Weighted Anderson clusters for a spin-(½, ½, 1, ½) Heisenberg strip with four sites, one square and one pendant spin per cell

Each cell n ∈ ℤ has spins aₙ, bₙ, cₙ and dₙ of lengths ½, ½, 1 and ½ (ħ = 1), and

H = Σₙ [0.5 (aₙ·bₙ + bₙ·aₙ₊₁ + aₙ·cₙ + cₙ·aₙ₊₁) + cₙ·dₙ].

Bound the ground-state energy per cell, e, by sharing each coupling among its copies in a finite cluster, equally and then optimally.

Gaps and percentage ranges come from the printed, rounded bounds, and the ranges are rounded outwards (lower ends down, upper ends up).

If the translates of K add up to H, then e is at least K's lowest level. All bounds are verified and rounded outwards. On the consecutive sites a₁, b₁, c₁, d₁, a₂ (written a₁…a₂), equal shares give

K = (1/2) (a₁·b₁ + b₁·a₂ + a₁·c₁ + c₁·a₂) + c₁·d₁.

For total spin 0, with a₁ + b₁ and a₁ + b₁ + c₁ of lengths (1, 0), (0, 1) or (1, 1), the matrix is [[−3/8, 1/8, 3√2/8], [1/8, −15/8, −3√2/8], [3√2/8, −3√2/8, −1]]. The sectors of K begin at −(9 + √73)/8 ≈ −2.1930005 for total spin 0 (3 multiplets), −1.674 for 1 (6), −0.593 for 2 (4) and 1.25 for 3 (1). So e ≥ −2.19301.

On a₁…b₂, equal shares give

K = (1/4) (a₁·b₁ + a₂·b₂) + (1/2) (b₁·a₂ + a₁·c₁ + c₁·a₂) + c₁·d₁.

The sectors of K begin at −2.104 for total spin ½ (9 multiplets), −1.644 for 3/2 (10), −0.590 for 5/2 (5) and 1.25 for 7/2 (1). So e ≥ −2.104.

The lowest multiplet has ⟨a₁·b₁⟩ = −0.39 and ⟨a₂·b₂⟩ = −0.19. To first order, moving part of a positive coupling to a copy with a higher mean raises the level. Optimizing and rounding gives

K = 0.15 a₁·b₁ + 0.35 a₂·b₂ + 0.5 b₁·a₂ + 0.5 a₁·c₁ + 0.5 c₁·a₂ + c₁·d₁.

The sectors of K begin at −2.093 for total spin ½, −1.654 for 3/2, −0.592 for 5/2 and 1.25 for 7/2. So e ≥ −2.093.

Matrix-product states of bond dimension χ give e ≤ −1.783 (χ = 2), −1.876 (χ = 4) and −1.880 (χ = 8 to 48). For 12 of the 24 clusters tried, picked by their results, the table has the lower bound with equal shares, that level's total spin, and the bound with optimized shares. A gap is the distance to −1.880 as a fraction of |e| ≈ 1.880.

cluster | spins | states | equal shares | total spin | gap | optimized | gap | time
a₁…a₂ | 5 | 48 | −2.19301 | 0 | 17% | −2.19301 | 17% | 0.01 s
b₁…c₂ | 6 | 144 | −1.948 | 2 | 3.6% | −1.948 | 3.6% | 0.02 s
d₁…b₃ | 7 | 192 | −2.104 | degenerate | 12% | −2.093 | 11% | 0.03 s
a₁…c₂ | 7 | 288 | −1.988 | 3/2 | 5.7% | −1.941 | 3.2% | 0.06 s
b₁…d₂ | 7 | 288 | −1.914 | 3/2 | 1.8% | −1.914 | 1.8% | 0.01 s
c₁…a₃ | 7 | 288 | −2.084 | ½ | 11% | −2.074 | 10% | 0.05 s
a₁…d₂ | 8 | 576 | −1.984 | 1 | 5.5% | −1.913 | 1.8% | 0.08 s
b₁…b₃ | 9 | 1152 | −1.959 | 3/2 | 4.2% | −1.912 | 1.7% | 0.1 s
a₁…b₃ | 10 | 2304 | −1.986 | 1 | 5.6% | −1.911 | 1.6% | 0.2 s
b₁…c₃ | 10 | 3456 | −1.916 | 5/2 | 1.9% | −1.905 | 1.3% | 0.2 s
b₁…d₃ | 11 | 6912 | −1.90001 | 2 | 1.1% | −1.896 | 0.85% | 0.4 s
a₁…d₃ | 12 | 13824 | −1.944 | 3/2 | 3.4% | −1.896 | 0.85% | 1 s

So −1.896 ≤ e ≤ −1.880. The lower bound comes from the row a₁…d₃, whose shares are listed below. The cluster d₁…b₃, which cuts b₁·a₂, c₁·a₂, c₁·d₁ on the left and b₃·a₄, a₃·c₃ on the right, leaves an optimized gap of 0.213, which is 6.3 times the 0.034 of b₁…d₂, which cuts a₁·b₁, a₁·c₁ on the left and b₂·a₃, c₂·a₃ on the right. On a₁…b₃ optimizing gains 0.075. With the rest kept equal, reweighting aₙ·bₙ, bₙ·aₙ₊₁, aₙ·cₙ and cₙ·aₙ₊₁ alone recovers over 99.9% of the unrounded gain; cₙ·dₙ alone, under 0.1%.

On a₁…d₃, the rounded shares below, listed from left to right, prove e ≥ −1.896. At the optimum, some state of the lowest level gives all copies of a term one mean. The means are uncertified.

term | copies' means at equal shares | new shares | common mean at the optimum | trial state
aₙ·bₙ | −0.47, −0.26, −0.28 | 0, 0.26, 0.24 | −0.343 | −0.341
bₙ·aₙ₊₁ | −0.40, −0.38 | 0.25, 0.25 | −0.343 | −0.341
aₙ·cₙ | −0.72, −0.44, −0.49 | 0.01, 0.28, 0.21 | −0.571 | −0.562
cₙ·aₙ₊₁ | −0.65, −0.65 | 0.24, 0.26 | −0.577 | −0.562
cₙ·dₙ | −0.97, −0.97, −0.99 | 0.24, 0.56, 0.2 | −0.978 | −0.978

The classical energy is −1.25, so fluctuations deepen it by 50.4 to 51.7%. Linear spin-wave theory gives −1.8082, above [−1.896, −1.880].

With coupling J on cₙ·dₙ, the cluster a₁…b₂ has these rounded best shares. The upper bounds use χ ≤ 16.

J | equal-share bound | shares of aₙ·bₙ | e ≥ | e ≤
0.25 | −1.393 | 0.15, 0.35 | −1.385 | −1.170
0.5 | −1.622 | 0.15, 0.35 | −1.612 | −1.398
1.5 | −2.596 | 0.1, 0.4 | −2.586 | −2.373
2 | −3.092 | 0.1, 0.4 | −3.081 | −2.868